Spectral gap of a quantum graph with 14 vertices and 15 wires

The wires are AB, AC, AD, BF, DH, EK, GM, HN of length 1; BE, CI, DJ, FL of length 2; CF, EG, GH of length 3. The Hamiltonian is −d²/dx², with ψ continuous and outgoing slopes that add up to zero at each vertex, so λ₁ = 0. Bound the gap λ₂. How far does it rise when two vertices are merged?

Bounds are rounded outwards (lower ones down, upper ones up). Percentages and ratios come from the printed bounds.

Cutting CI, DJ, EK, FL, GM or HN disconnects the graph, so rearrangement compares it only with an interval of the same length 25 (Nicaise): λ₂ ≥ π²/625 ≥ 0.0157.

From above, take ψ linear on each wire, with A = −2, B = −2, C = −4, D = 0, E = 2, F = −4, G = 6, H = 2, I = −5, J = 0, K = 2, L = −5, M = 6, N = 2.

wire | ℓ | ∫ψ′² | ∫ψ | ∫ψ²
AB | 1 | 0 | −2 | 4
AC | 1 | 4 | −3 | 28/3
AD | 1 | 4 | −1 | 4/3
BE | 2 | 8 | 0 | 8/3
BF | 1 | 4 | −3 | 28/3
CF | 3 | 0 | −12 | 48
CI | 2 | 1/2 | −9 | 122/3
DH | 1 | 4 | 1 | 4/3
DJ | 2 | 0 | 0 | 0
EG | 3 | 16/3 | 12 | 52
EK | 1 | 0 | 2 | 4
FL | 2 | 1/2 | −9 | 122/3
GH | 3 | 16/3 | 12 | 52
GM | 1 | 0 | 6 | 36
HN | 1 | 0 | 2 | 4
all | 25 | 107/3 | −4 | 916/3

With its mean removed, λ₂ ≤ (107/3)/(916/3 − (−4)²/25) = 2675/22852 ≤ 0.1171.

On all such functions, ∫ψ′² − 0.114∫ψ² has the diagonal (2.886, 2.348, 1.605, 2.348, 1.605, 1.605, 1.401, 2.143, 0.424, 0.424, 0.962, 0.424, 0.962, 0.962) and the off-diagonals −1.019 for ℓ = 1, −0.538 for ℓ = 2 and −0.3903 for ℓ = 3. Of its pivots 2.89, 1.99, 1.18, 1.77, 1.44, 0.631, 1.28, 1.30, −0.062, 0.786, 0.441, 0.461, 0.059, 0.061, one is negative, so these functions' gap exceeds 0.114. The rest of a general ψ vanishes at the vertices, adds its energy without a cross term, and costs at least π²/9. By Cauchy–Schwarz, 1/λ₂ ≤ 1/0.114 + 9/π², so λ₂ ≥ 0.1032. Dividing the wires into equal elements, the same two arguments give:

length | nodes | lower | upper | width/upper | time
1 | 24 | 0.1092 | 0.1105 | 1.2% | 2 ms
1/2 | 49 | 0.10939 | 0.10971 | 0.29% | 4 ms
1/4 | 99 | 0.109436 | 0.109513 | 0.070% | 10 ms
1/8 | 199 | 0.109447 | 0.109467 | 0.018% | 30 ms

On a wire of length ℓ, a solution of energy k² is fixed by its end values, which allows an exact count. The number of levels below k² is Σ⌊kℓ/π⌋ plus the number of negative Gaussian pivots of the vertex matrix with diagonal Σ cot kℓ and off-diagonals −1/sin kℓ.

Here every kℓ is below π, so only the pivots count.

k | pivots, A to N | count
0.33083 | 8.73, 6.02, 3.57, 5.37, 4.35, 1.90, 3.84, 3.93, −0.194, 2.31, 1.34, 1.40, 0.152, 0.00032 | 1
0.33084 | 8.73, 6.02, 3.57, 5.37, 4.35, 1.90, 3.84, 3.93, −0.194, 2.31, 1.34, 1.40, 0.151, −0.00075 | 2

The count alone gives 0.1094484 ≤ λ₂ ≤ 0.1094552, and its lower bound is 7.0 times the first one.

Merging is one constraint, so the new gap lies between λ₂ and λ₃. The same count gives λ₃ ≤ 0.1827, and is repeated for seven of the 91 pairs, starting where the trial ψ differs most.

merged | trial ψ at its vertices | new λ₂ ≥ | new λ₂ ≤ | change of midpoint
G with I | 6, −5 | 0.17062 | 0.17063 | +56%
E with L | 2, −5 | 0.14209 | 0.14210 | +30%
E with F | 2, −4 | 0.15118 | 0.15119 | +38%
A with N | −2, 2 | 0.12926 | 0.12927 | +18%
G with N | 6, 2 | 0.11619 | 0.11620 | +6.2%
B with D | −2, 0 | 0.11511 | 0.11512 | +5.2%
F with I | −4, −5 | 0.11004 | 0.11005 | +0.54%

Among these, the largest rise is 56%, for G with I.